Handy–Bessis bounds for a superconducting island with Josephson energy −15 cos φ − 8 sin 2φ

A superconducting island has H = 4n² + V in units of its charging energy e²/2C, with V = −15 cos φ − 8 sin 2φ. The phase φ has period 2π, and n = −i d/dφ counts Cooper pairs, with no cut-off. V has a local minimum of −19.9 at φ ≈ 0.536; a local minimum of −0.135 at φ ≈ −1.77; a local maximum of 0.135 at φ ≈ −1.37; a local maximum of 19.9 at φ ≈ 2.61. Bound the lowest level, E₀.

Bounds, including derived ones, are rounded outwards (lower ones down, upper ones up). Widths come from the printed numbers.

The lowest state has no node, so cₜ = ∫ψ cos tφ dφ and sₜ = ∫ψ sin tφ dφ are the moments of a positive measure. For a test function h, (H − E)h = R with
  R = −4h″ + (−15 cos φ − 8 sin 2φ − E)h.
At E = E₀, ∫Rψ dφ = 0. Taking h = cos tφ and sin tφ gives
  −7.5cₜ₊₁ + [4t² − E]cₜ − 7.5cₜ₋₁ − 4sₜ₊₂ + 4sₜ₋₂ = 0
  4cₜ₊₂ − 4cₜ₋₂ − 7.5sₜ₊₁ + [4t² − E]sₜ − 7.5sₜ₋₁ = 0
With c₀ = 1, in terms of E, c₁, s₁ and c₂,
  s₂ = −0.125E − 1.875c₁
  c₃ = (−15E − 161c₁ − 64s₁ + 16Es₁)/64
  s₃ = −1.875 + c₁ − 0.25Ec₁ − s₁ − 1.875c₂
  c₄ = (−161 + 32E − 2E² + 600c₁ − 60Ec₁ − 225c₂)/64
  s₄ = (225E + 1455c₁ + 960s₁ − 240Es₁ + 2048c₂ − 128Ec₂)/512

Their Toeplitz matrix must be positive. Where that fails, some h has R > 0, which the integral above forbids at E₀. At E = −15,
  h = 19.7 − 5 sin φ + cos 2φ + 10 sin 2φ
  h″ = 5 sin φ − 4 cos 2φ − 40 sin 2φ
  R = 255.5 − 283 cos φ − 170 sin φ + 31 cos 2φ + 189.9 sin 2φ − 27.5 cos 3φ − 75 sin 3φ + 40 cos 4φ − 4 sin 4φ
R is positive, with minimum 1.3 at φ ≈ 0.380. As h > 0 too, the local energy E + R/h exceeds E, and E₀ > −15 (Barta).
At E = −12.2,
  h = 22.2 + 17 cos φ + 5.3 sin φ + 6 cos 2φ + 11 sin 2φ + cos 3φ + 2 sin 3φ − cos 4φ + sin 4φ
  h″ = −17 cos φ − 5.3 sin φ − 24 cos 2φ − 44 sin 2φ − 9 cos 3φ − 18 sin 3φ + 16 cos 4φ − 16 sin 4φ
  R = 99.34 − 131.8 cos φ − 60.64 sin φ + 30.2 cos 2φ + 73.85 sin 2φ + 31.9 cos 3φ − 61.6 sin 3φ − 39.7 cos 4φ + 37.2 sin 4φ + 15.5 cos 5φ − 11.5 sin 5φ + 4 cos 6φ + 4 sin 6φ
R is positive, with minimum 0.78 at φ ≈ −0.368. Also h > 0, so E₀ > −12.2.
At E = −11.4,
  h = −16.9 − 30 cos φ − 12 sin φ − 6 cos 2φ − 10 sin 2φ − cos 3φ − 4 sin 3φ + cos 4φ − sin 4φ
  h″ = 30 cos φ + 12 sin φ + 24 cos 2φ + 40 sin 2φ + 9 cos 3φ + 36 sin 3φ − 16 cos 4φ + 16 sin 4φ
  R = 72.34 − 99.5 cos φ + 6.2 sin φ + 72.1 cos 2φ − 14.8 sin 2φ − 57.9 cos 3φ + 12.9 sin 3φ + 42.9 cos 4φ − 21.4 sin 4φ − 23.5 cos 5φ + 11.5 sin 5φ − 4 cos 6φ − 4 sin 6φ
R is positive, with minimum 0.68 at φ ≈ 0.0956. Here h changes sign at φ ≈ −1.77 and 2.27. Kept only where h < 0, so that hR < 0, the test function is a trial state of energy below E, so E₀ < −11.4.
The table has the best bounds found as more moments are used, each with an exactly checked h. Diagonalization guides the search for E. The interval's width is relative to the first excitation energy, E₁ − E₀ ≈ 12.8.

moments up to | matrix size | E₀ | width | seconds
harmonic 2 | 3 | [−20.0, 20.0] | 3.1 | 0.04
harmonic 4 | 5 | [−14.2, −5.8] | 0.66 | 0.03
harmonic 6 | 7 | [−12.10, −11.52] | 0.045 | 0.04
harmonic 8 | 9 | [−11.830, −11.808] | 0.0017 | 0.06
harmonic 10 | 11 | [−11.81943, −11.81898] | 3.5×10⁻⁵ | 0.09
harmonic 12 | 13 | [−11.8192038, −11.8191981] | 4.5×10⁻⁷ | 0.09
harmonic 14 | 15 | [−11.8192010, −11.8192009] | 7.8×10⁻⁹ | 0.2

Let E* be the lowest level for V = −15 cos φ − 4 sin 2φ. With test functions h,
  R = −4h″ + (−15 cos φ − 4 sin 2φ − E)h
  −7.5cₜ₊₁ + [4t² − E]cₜ − 7.5cₜ₋₁ − 2sₜ₊₂ + 2sₜ₋₂ = 0
  2cₜ₊₂ − 2cₜ₋₂ − 7.5sₜ₊₁ + [4t² − E]sₜ − 7.5sₜ₋₁ = 0
  s₂ = −0.25E − 3.75c₁
  c₃ = (−15E − 209c₁ − 32s₁ + 8Es₁)/16
  s₃ = −3.75 + 2c₁ − 0.5Ec₁ − s₁ − 3.75c₂
At E = −12.5,
  h = 3.9 − sin φ + cos 2φ + sin 2φ
  h″ = sin φ − 4 cos 2φ − 4 sin 2φ
  R = 46.75 − 64 cos φ − 24 sin φ + 28.5 cos 2φ + 20.4 sin 2φ − 9.5 cos 3φ − 7.5 sin 3φ + 2 cos 4φ − 2 sin 4φ
R is positive, with minimum 0.45 at φ ≈ 0.382. Also h > 0, so E* > −12.5.
At E = −6,
  h = −1 − 5 cos φ + sin φ − cos 2φ − sin 2φ
  h″ = 5 cos φ − sin φ + 4 cos 2φ + 4 sin 2φ
  R = 33.5 − 29.5 cos φ + 27.5 sin φ + 15.5 cos 2φ − 25.5 sin 2φ + 9.5 cos 3φ + 17.5 sin 3φ − 2 cos 4φ + 2 sin 4φ
R is positive, with minimum 1.1 at φ ≈ 1.15. Here h changes sign at φ ≈ −1.97 and 1.43, so E* < −6.
Moments up to harmonic 14 put E* in [−10.3461014, −10.3461013], and E* − E₀ in [1.4730995, 1.4730997].